Classical spins with Kitaev, Dzyaloshinskii–Moriya and pseudo-dipolar terms on the kagome lattice, with J₁, K₁, D₁ and P₂

The infinite kagome lattice consists of the integer points (x, y) with x and y not both even, with metric R² = x² + xy + y². Each site has a classical unit vector S in three dimensions, and each pair of class 1 has the energy J₁ S·S′ + K₁ S_γS′_γ + D₁ n·(S×S′) and each pair of class 2 has the energy P₂(n·S)(n·S′). For the separation (x, y) from S to S′, n is the shortest integer vector along (x + y, −x, −y), and γ is the axis on which n vanishes.

class | R² | example | pairs per site
1 | 1 | (1,0) to (0,1) | 2
2 | 3 | (−1,0) to (0,1) | 2

Bound the ground-state energy per site, E₀, for (J₁, K₁, D₁, P₂) = (6, 1, 5, 2), (−2, 1, 1, −2), (1, −2, −2, 1) and (−5, 5, −5, 2).

Decimal bounds, including those on singular values, are rounded outwards (lower ones down, upper ones up). Gaps come from the printed bounds.

The Luttinger–Tisza method relaxes |S| = 1 on every site to ⟨|S|²⟩ = 1 on average. The energy is then a quadratic form in Fourier modes, so E₀ ≥ min λ(k), where λ is the lowest eigenvalue of Λ = ½ Σ M e^(ik·r), summed over the separations r from one sublattice to another, with M the matrix of a bond S·MS′. Here k·r = ux + vy, and the sublattices are those of (0,1), (1,0) and (1,1). The nonzero upper entries are
Λ(1x,2x) = J₁ cos(u−v) + K₁ cos(u−v) + 4P₂ cos(u+v)
Λ(1x,2y) = Λ(1x,2z) = D₁ i sin(u−v) − 2P₂ cos(u+v)
Λ(1x,3x) = Λ(1y,3y) = J₁ cos u + P₂ cos(u−2v)
Λ(1x,3y) = Λ(1y,3x) = P₂ cos(u−2v)
Λ(1x,3z) = Λ(1y,3z) = D₁ i sin u − 2P₂ cos(u−2v)
Λ(1y,2x) = Λ(1z,2x) = −D₁ i sin(u−v) − 2P₂ cos(u+v)
Λ(1y,2y) = Λ(1z,2z) = J₁ cos(u−v) + P₂ cos(u+v)
Λ(1y,2z) = Λ(1z,2y) = P₂ cos(u+v)
Λ(1z,3x) = Λ(1z,3y) = −D₁ i sin u − 2P₂ cos(u−2v)
Λ(1z,3z) = J₁ cos u + K₁ cos u + 4P₂ cos(u−2v)
Λ(2x,3x) = Λ(2z,3z) = J₁ cos v + P₂ cos(2u−v)
Λ(2x,3y) = Λ(2z,3y) = −D₁ i sin v − 2P₂ cos(2u−v)
Λ(2x,3z) = Λ(2z,3x) = P₂ cos(2u−v)
Λ(2y,3x) = Λ(2y,3z) = D₁ i sin v − 2P₂ cos(2u−v)
Λ(2y,3y) = J₁ cos v + K₁ cos v + 4P₂ cos(2u−v)

Symmetric points of the zone, with some exact eigenvalues, are:
k₁ = (0°, 0°): −J₁ − K₁ − 9P₂, and eight more
k₂ = (90°, 0°): −J₁, and eight more
k₃ = (−60°, 60°): (J₁ + K₁ − 18P₂)/2, and eight more

For (6, 1, 5, 2), the largest singular value of M is at most 10.105 in class 1 and 12 in class 2, so term by term E₀ ≥ −2·10.105 − 2·12 ≥ −44.21.
In floating point, λ = −25, −9.1054, −29/2 at the symmetric points. The least found is −25, at k₁. A grid of N steps along each reciprocal period misses at most B(2π/N)²/8, where B sums bounds on Λ's second derivatives in those phases. With B = 83/2, the grids N = 8, 64, 8192 (refined only where needed, in interval arithmetic) each have the least λ = −25, and so prove E₀ ≥ −28.2, −25.050, −25.0001, in 0.2 s.
Coplanar spins with periods (2,0), (0,2), pointing along [−1,1,0] at (1,0); [1,0,−1] at (0,1); [0,−1,1] at (1,1), have energies per site, coupling by coupling, of (−6, −1, 0, −18) and E = −25. So −25.0001 ≤ E₀ ≤ −25. Relative to the size of the upper bound, the gaps were 77% (terms) and 0.00040% (Luttinger–Tisza, all from the grid and rounding).

For (−2, 1, 1, −2), the largest singular value of M is at most 2.562 in class 1 and 12 in class 2, so term by term E₀ ≥ −2·2.562 − 2·12 ≥ −29.13.
Here λ = −16.6660, −10.7805, −12.6579 at the symmetric points. The least found is −16.6660, at k₁. With B = 75/2, the grids N = 8, 64, 8192 each have the least λ = −16.6660, and so prove E₀ ≥ −19.6, −16.712, −16.6661.
Noncoplanar spins with periods (2,0), (0,2), pointing along [377,377,−846] at (1,0); [1144,459,−1575] at (0,1); [459,1144,−1575] at (1,1), have energies (−3.7593, 0.7010, 0, −13.0811) and E ≤ −16.1394. So −16.6661 ≤ E₀ ≤ −16.1394. The gaps were 80% (terms) and 3.3% (Luttinger–Tisza).

For (1, −2, −2, 1), the largest singular value of M is at most 3.829 in class 1 and 6 in class 2, so term by term E₀ ≥ −2·3.829 − 2·6 ≥ −19.66.
Here λ = −8, −6.5111, −19/2 at the symmetric points. The least found is −19/2, at k₃. With B = 39/2, the grids N = 8, 64, 8192 have the least λ = −9.0636, −9.4931, −9.5000, and so prove E₀ ≥ −10.6, −9.517, −9.5001, in 0.1 s.
Coplanar spins with periods (2,2), (−2,4), pointing along [−1,1,0] at (1,0), (1,2); [1,0,−1] at (0,1), (2,1); [0,1,−1] at (1,1); [1,−1,0] at (3,0); [−1,0,1] at (0,3); [0,−1,1] at (3,1), (1,3), have energies (1/3, −2/3, 0, −9) and E = −28/3. So −9.5001 ≤ E₀ ≤ −28/3. The gaps were 111% (terms) and 1.8% (Luttinger–Tisza).

For (−5, 5, −5, 2), the largest singular value of M is 10 in class 1 and 12 in class 2, so term by term E₀ ≥ −2·10 − 2·12 = −44.
Here λ = −18, −14.5775, −18 at the symmetric points. The least found is −18, at k₁ and k₃. With B = 41, the grids N = 8, 64, 8192 each have the least λ = −18, and so prove E₀ ≥ −21.2, −18.050, −18.0001, in 0.2 s.
Coplanar spins with periods (2,0), (0,2), pointing along [−1,1,0] at (1,0); [1,0,−1] at (0,1); [0,−1,1] at (1,1), have energies (5, −5, 0, −18) and E = −18. So −18.0001 ≤ E₀ ≤ −18. The gaps were 144% (terms) and 0.00056% (Luttinger–Tisza, all from the grid and rounding).